Rydberg blockade on a triangulated polyhedron with 16 vertices, at detuning Δ = 6

Among 16 atoms, the blockaded pairs are the path 1–2–…–16, 1–3, 1–8, 1–14, 2–5, 2–13, 2–14, 3–5, 3–7, 3–8, 4–6, 4–7, 5–11, 5–13, 6–9, 6–10, 6–11, 7–9, 8–14, 8–16, 9–12, 9–16, 10–12, 11–13, 12–15, 12–16, 13–15, 14–16. No such pair may be doubly excited. In units of half the Rabi frequency, H = −Σ σˣᵢ − Δk on the allowed configurations, where k counts excited atoms and Δ = 6. Bound the lowest energy E₀.

Bounds, including those on Hψ/ψ, ⟨k⟩ and the cliques' levels, are rounded outwards (lower ones down, upper ones up). Widths come from the printed bounds.

Keeping the blockade only inside the cliques {1,3,8}, {2,5,13}, {4}, {6,7,9}, {10,11,12}, {14,15,16} enlarges the space, which can only lower the energy. Each clique is then a superatom whose drive grows as √size, with lowest level −(6 + √(36 + 4×3))/2 > −6.465 and −(6 + √(36 + 4×1))/2 > −6.163, so E₀ ≥ −5×6.465 − 6.163 = −38.488.

Off-diagonal elements are ≤ 0, so E₀ ≥ min Hψ/ψ for any ψ > 0 (Barta). The N(k) configurations with k excitations leave at most F(k) atoms free to be excited. Take ψ = 2ᵏ. Then Hψ/ψ (last column) is lowest for an excited set that leaves the most free:
k | N | such a set | its free atoms | F | −k/2 − 6k − 2F ≥
0 | 1 | {} | {1…16} | 16 | −32
1 | 16 | {1} | {4,5,6,7,9…13,15,16} | 11 | −28.5
2 | 78 | {1,4} | {9…13,15,16} | 7 | −27
3 | 128 | {1,5,7} | {10,12,15,16} | 4 | −27.5
4 | 61 | {1,5,7,10} | {15,16} | 2 | −30
5 | 8 | {1,4,9,11,15} | {} | 0 | −32.5
So this ψ gives E₀ ≥ −32.50. From above, ψ = 8.9ᵏ weights the rows by N×79.21ᵏ, mostly k = 4 (8.8%) and k = 5 (91.0%). The unrounded weights give ⟨k⟩ ≥ 4.907, so E₀ ≤ −(6 + 2/8.9)⟨k⟩ ≤ −30.54.

Now let ψ be any function of k. Barta gives E₀ ≥ −31.59 if every ratio r(k) = ψ(k+1)/ψ(k) has F(k)r(k) ≤ 31.59 − 6k − k/r(k−1). Rounding each down:
  r(0) = 31.59/16 → 1.974
  r(1) = (31.59 − 6 − 1/1.974)/11 → 2.28
  r(2) = (31.59 − 12 − 2/2.28)/7 → 2.673
  r(3) = (31.59 − 18 − 3/2.673)/4 → 3.116
  r(4) = (31.59 − 24 − 4/3.116)/2 → 3.153
and finally 31.59 − 30 − 5/3.153 ≈ 0.0042 ≥ 0. This is a tridiagonal eigenproblem with squared off-diagonals (k+1)F(k) = 16, 22, 21, 16, 10. Rayleigh's upper bound replaces F(k) by its mean (k+1)N(k+1)/N(k), giving 16, 2²×78/16 ≈ 19.5, 3²×128/78 ≈ 14.8, 4²×61/128 ≈ 7.63, 5²×8/61 ≈ 3.28.

Or each excited atom brings its own factor:
atoms | neighbours | factor | true occupation ≈
1, 4, 10, 15 | 1: {2,3,8,14} | 2.77 | 0.55
2, 7, 11, 16 | 2: {1,3,5,13,14} | 2.77 | 0.41
3, 6, 12, 14 | 3: {1,2,4,5,7,8} | 0.5 | <0.0001
5, 8, 9, 13 | 5: {2,3,4,6,11,13} | 1.96 | 0.24
Of the 292 configurations, none is worse than the first of these three:
  none excited, all free: −8×2.77 − 4×0.5 − 4×1.96 ≥ −32.000
  {3,6,12,14} excited, none free: −24 − 4/0.5 ≥ −32.000
  {2,4,8,11,15} excited, none free: −30 − 4/2.77 − 1/1.96 ≥ −31.955
So E₀ ≥ −32.000, against −32.50 with one factor.

Barta's and Rayleigh's bounds, each optimized separately, with parameters counted after symmetry and widths relative to the 1.0656 that driving provably gains below −30:
  ψ(k), from the two tridiagonal eigenvalues (5 parameters): [−31.5866, −30.5552], 96.8%
  a factor per excited atom (4 parameters): [−31.9578, −30.7113], 117%
  × a function of k (8 parameters): [−31.5833, −30.7221], 81%
  × a factor per free atom (12 parameters): [−31.1420, −31.0109], 12%
  × second-neighbour pair factors (21 parameters): [−31.1052, −31.0592], 4.3%
  eigenvector (all 292 configurations): [−31.0657, −31.0656]

Eigenvectors also give E₀ ≥ −29.8589 at Δ = 5.75 and −32.2756 at 6.25. By concavity in Δ, the ground state's ⟨k⟩ lies between 4(31.0656 − 29.8589) = 4.8268 and 4(32.2756 − 31.0656) = 4.84. So a measurement finds one of the 8 maximum independent sets with probability ≥ ⟨k⟩ − 4 ≥ 0.8268 (numerically 0.84).